Is there a gap in a qubit chain with the moves 010 ↔ 100 and 011 ↔ 101?

Each site of an infinite chain has the states |0⟩, |1⟩, and H = Σhᵢ, where hᵢ acts on 3 consecutive sites as P₁ + P₂ + P₃, with orthogonal projectors on
P₁: 2|010⟩ − 3|100⟩
P₂: 2|011⟩ − 3|101⟩
P₃: |001⟩
Bound Δ, the infimum of the positive spectrum over all finite defects and domain walls between zero-energy states.

All bounds are rounded outwards (lower ones down, upper ones up). The percentage width comes from the printed bounds, as does the percentage after “at least”, which is rounded down.

The moves conserve the count N(1). Up to period 3, the repeating patterns on which no term acts are 0 and 1.

Upper bounds. H maps a finite defect in such patterns only to other shapes and positions of it, and any positive level among these is at least Δ (z is the Bloch phase per step, tried at ±1). A search of hundreds of defects for low levels gave these examples:
- …000 1 000… only hops, in steps of 1. On it 13H = 26 − 6z − 6z⁻¹. At z = 1 this is 14/13.
- …111 0 111… only hops, in steps of 1. On it 13H = 13 − 6z − 6z⁻¹. At z = 1 this is 1/13.

On 4 sites, h₁+h₂ splits the strings on which it acts into connected classes:
0001: 1
0010 0100 1000: [[17,−6,0], [−6,13,−6], [0,−6,9]]/13, characteristic polynomial (x − 1)(169x² − 338x + 81), eigenvalues (13 − 2√22)/13, 1, (13 + 2√22)/13
0011 0101 1001: [[17,−6,0], [−6,13,−6], [0,−6,22]]/13, eigenvalues 7/13, 19/13, 2
0110 1010 1100 (and 1 more with this spectrum): [[4,−6,0], [−6,13,−6], [0,−6,9]]/13, eigenvalues 0, 7/13, 19/13

On 5 sites, h₁+h₂+h₃ has these classes:
00001: 1
00010 00100 01000 10000: [[17,−6,0,0], [−6,26,−6,0], [0,−6,13,−6], [0,0,−6,9]]/13, characteristic polynomial (x − 1)(169x³ − 676x² + 721x − 162), eigenvalues 0.306, 1, 1.32, 2.37
00011 00101 01001 10001: [[17,−6,0,0], [−6,26,−6,0], [0,−6,26,−6], [0,0,−6,22]]/13, characteristic polynomial (x − 1)(x − 2)(169x² − 676x + 604), eigenvalues 1, (26 − 6√2)/13, 2, (26 + 6√2)/13
00110 01010 01100 10010 10100 11000: [[17,−6,0,0,0,0], [−6,17,−6,−6,0,0], [0,−6,13,0,−6,0], [0,−6,0,26,−6,0], [0,0,−6,−6,22,−6], [0,0,0,0,−6,9]]/13, eigenvalues 0.286, 0.594, 1.09, 1.60, …
00111 01011 01101 10011 10101 11001: [[17,−6,0,0,0,0], [−6,17,−6,−6,0,0], [0,−6,13,0,−6,0], [0,−6,0,26,−6,0], [0,0,−6,−6,22,−6], [0,0,0,0,−6,22]]/13, characteristic polynomial (x − 1)(x − 2)(169x² − 338x + 97)(169x² − 676x + 604), eigenvalues (13 − 6√2)/13, 1, (26 − 6√2)/13, (13 + 6√2)/13, …
01110 10110 11010 11100 (and 1 more with this spectrum): [[4,−6,0,0], [−6,13,−6,0], [0,−6,13,−6], [0,0,−6,9]]/13, characteristic polynomial x(x − 1)(169x² − 338x + 97), eigenvalues 0, (13 − 6√2)/13, 1, (13 + 6√2)/13

A short certificate, checked exactly, is M = 0.35{h₁,h₂} + 0.65{h₂,h₃} + {h₁,h₃} + ΣᵢΣ_P aᵢ(P) Pᵢ ≥ 0, where h = ΣP:
projector | a₁, a₂, a₃ | 1 − Σa
P₁ | 0.2, 0.35, 0.38 | 0.07
P₂ | 0.15, 0.45, 0.33 | 0.07
P₃ | 0.3, 0.5, 0.13 | 0.07
The anticommutators have total weight 1 at each distance up to 2, as in H², and farther terms commute and have products ≥ 0. So the translates of M add up to at most H² − 0.07H, and Δ ≥ 0.07.

Lower bounds. Let εₘ be the least nonzero level of m consecutive terms with open ends. Terms more than 2 apart commute, so their products are ≥ 0, and ‖h‖ ≤ 1. Squaring the block and adding its translates, as Knabe did, then gives Δ ≥ (mεₘ − 2²)/(m − 2), which no length below makes positive. More flexibly, a semidefinite program makes Σᵢⱼhᵢhⱼ/(m − |i − j|) − γΣhᵢ/m + Y⊗1 − 1⊗Y ≥ 0 on the block, where Y acts on the excited states of m − 1 terms, within each class of strings that they connect. Over all translates Y cancels and only distant products are missing, so H² ≥ γH and Δ ≥ γ.
m | largest matrix | εₘ ≥ | in the class of | unknowns in Y | γ | seconds
3 | 6 | 0.2863 | 00110 | 19 | 0.0769230 | 0.05
4 | 10 | 0.2418 | 001110 | – | not run | 0.01
5 | 20 | 0.1983 | 0011110 | – | not run | 0.01
6 | 35 | 0.1678 | 00111110 | – | not run | 0.02
7 | 70 | 0.1470 | 001111110 | – | not run | 0.04
8 | 126 | 0.1325 | 0011111110 | – | not run | 0.09
9 | 252 | 0.1220 | 00111111110 | – | not run | 0.2

What mattered at m = 3. Each version of that inequality is limited by a worst block state (uncertified), whose products at distance 0, 1, … add up to about the best γ, in units of its energy. With Y = 0 it has 17, 51, 32% of its energy on successive terms, whereas Y forces equal shares.
version | % of its energy in the leading parts of h | products by distance | γ
Y = 0 | P₁: 39, P₃: 35, P₂: 26 | 1.000, −1.074, 0.025 | none
full | P₂: 100 | 1.0000, −0.9231, ≈0 | 0.0769230

So 0.0769230 ≤ Δ ≤ 1/13, a width of under 0.001% of the upper bound. The level ε₉ exceeds Δ by at least 58%.